13 repelling beads joined by 12 springs

Classical beads a to m move in three dimensions. Each of the springs ab, bc, cd, ce, ef, ej, fg, fh, hi, jk, jl, lm has the energy r²/2, and each of the 78 pairs of beads adds 1/r², r being their distance. Springs can cross. Enclose the lowest energy E₀.

Bounds are rounded outwards (lower ones down, upper ones up), the best c down, and energies in other dimensions up. Unless stated otherwise, gaps come from the printed bounds.

For any w > 0, 1/r² ≥ m(w) − wr²/2 with m = √(2w), and equality at w = 2/r⁴. Giving each pair a weight w leaves Σ m(w) plus a quadratic form in the positions, with the matrix Ω = L − L(w), where L is the springs' graph Laplacian and L(w) that of the weights. So Ω ⪰ 0 proves E₀ ≥ Σ m(w).

Equal weights. The degrees are 1, 2, 3, 1, 3, 3, 1, 2, 1, 3, 1, 2, 1, and det(λ − L) = λ(λ⁴ − 7λ³ + 14λ² − 8λ + 1)²(λ⁴ − 10λ³ + 32λ² − 38λ + 13). Its lowest nonzero root, 0.1729, must cover the eigenvalue 13w of L(w), so w = 0.0133 and E₀ ≥ 12.72.

Paths. There are 12, 15, 18, 18, 12, 3 pairs at graph distances D = 1, 2, 3, 4, 5, 6. Try w = c/D⁴. By Cauchy–Schwarz a pair's r² is at most D times the sum of r² along a shortest path, so it loads each spring there by c/D³, shared equally among such paths. The loads, divided by c, are
ce ef ej: 1 + 4/8 + 9/27 + 12/64 + 8/125 + 2/216 = 2.0941
bc fh jl: 1 + 3/8 + 4/27 + 6/64 + 6/125 + 2/216 = 1.6742
cd fg jk: 1 + 2/8 + 3/27 + 4/64 + 2/125 = 1.4396
ab hi lm: 1 + 1/8 + 2/27 + 2/64 + 4/125 + 2/216 = 1.2716
Loads up to 1 keep Ω ⪰ 0, so c ≈ 0.4775. The unrounded c gives m ≈ 0.9773, 0.2443, 0.1086, 0.0611, 0.0391, 0.0271 and E₀ ≥ 18.99. Testing Ω directly allows c = 0.6004, for 21.30.

Free weights. E is convex in the Gram matrix of the beads, so its minimum in 12 dimensions is easy to find, and its unrounded distances give the best w, here rounded down.
pairs | D | r | w | m | r in 3D
ab hi lm | 1 | 1.265 | 0.781 | 1.2498 | 1.26
bc fh jl | 1 | 1.403 | 0.516 | 1.0159 | 1.40
cd fg jk | 1 | 1.321 | 0.656 | 1.1454 | 1.32
ce ef ej | 1 | 1.541 | 0.354 | 0.8414 | 1.54
ac fi jm | 2 | 2.666 | 0.0396 | 0.2814 | 2.67
bd gh kl | 2 | 2.106 | 0.101 | 0.4494 | 2.09
be eh el | 2 | 2.746 | 0.0351 | 0.2650 | 2.75
cf cj fj | 2 | 2.668 | 0.0394 | 0.2807 | 2.67
de eg ek | 2 | 2.493 | 0.0517 | 0.3216 | 2.50
ad gi km | 3 | 3.158 | 0.0201 | 0.2005 | 3.14
ae ei em | 3 | 3.969 | 0.00805 | 0.1269 | 3.98
bf bj ch cl fl hj | 3 | 3.729 | 0.0103 | 0.1435 | 3.73–3.75
cg ck df dj fk gj | 3 | 3.463 | 0.0139 | 0.1667 | 3.46–3.48
af aj ci cm fm ij | 4 | 4.865 | 0.00357 | 0.0845 | 4.86–4.90
bg bk dh dl gl hk | 4 | 4.383 | 0.00542 | 0.1041 | 4.18–4.66
bh bl hl | 4 | 4.693 | 0.00412 | 0.0908 | 4.53–4.84
dg dk gk | 4 | 4.197 | 0.00644 | 0.1135 | 3.82–4.49
ag ak di dm gm ik | 5 | 5.424 | 0.00231 | 0.0680 | 5.12–5.83
ah al bi bm hm il | 5 | 5.748 | 0.00183 | 0.0605 | 5.50–5.97
ai am im | 6 | 6.726 | 0.000977 | 0.0442 | 6.32–7.07
Ω has the diagonal 0.134, 0.524, 1.3, 0.115, 1.653, 1.3, 0.115, 0.524, 0.134, 1.3, 0.115, 0.524, 0.134, and exact elimination finds only the positive pivots 0.134, 0.165, 0.225, 0.003, 0.357, 0.700, 0.007, 0.05, 0.0007, 0.130, 0.002, 0.005. So E₀ ≥ 23.043. Weights of 14 digits (0.02 s) give 23.060, and with the best of 150 descents in 3D,
23.060 ≤ E₀ ≤ 23.074.

Relative to the upper bound, the gap is 45% with equal weights, 18% with paths, 7.7% with the best c and 0.061% with free weights. The relaxed optimum spans 5 dimensions (numerically), with Σx² = 42.0, 42.0, 4.05, 4.05, 3.35 along its principal axes. The trial has Σx² = 44.7, 41.1, 10.2. Of the gap, from unrounded values, 0.6% is the quadratic form Ω, and the tangents lose 99.4%, led by the rows of dg (30.1%), bg (24.7%) and ag (23.5%). The best energies found in 1D (46.159) and in 2D (23.252) obey the same bound.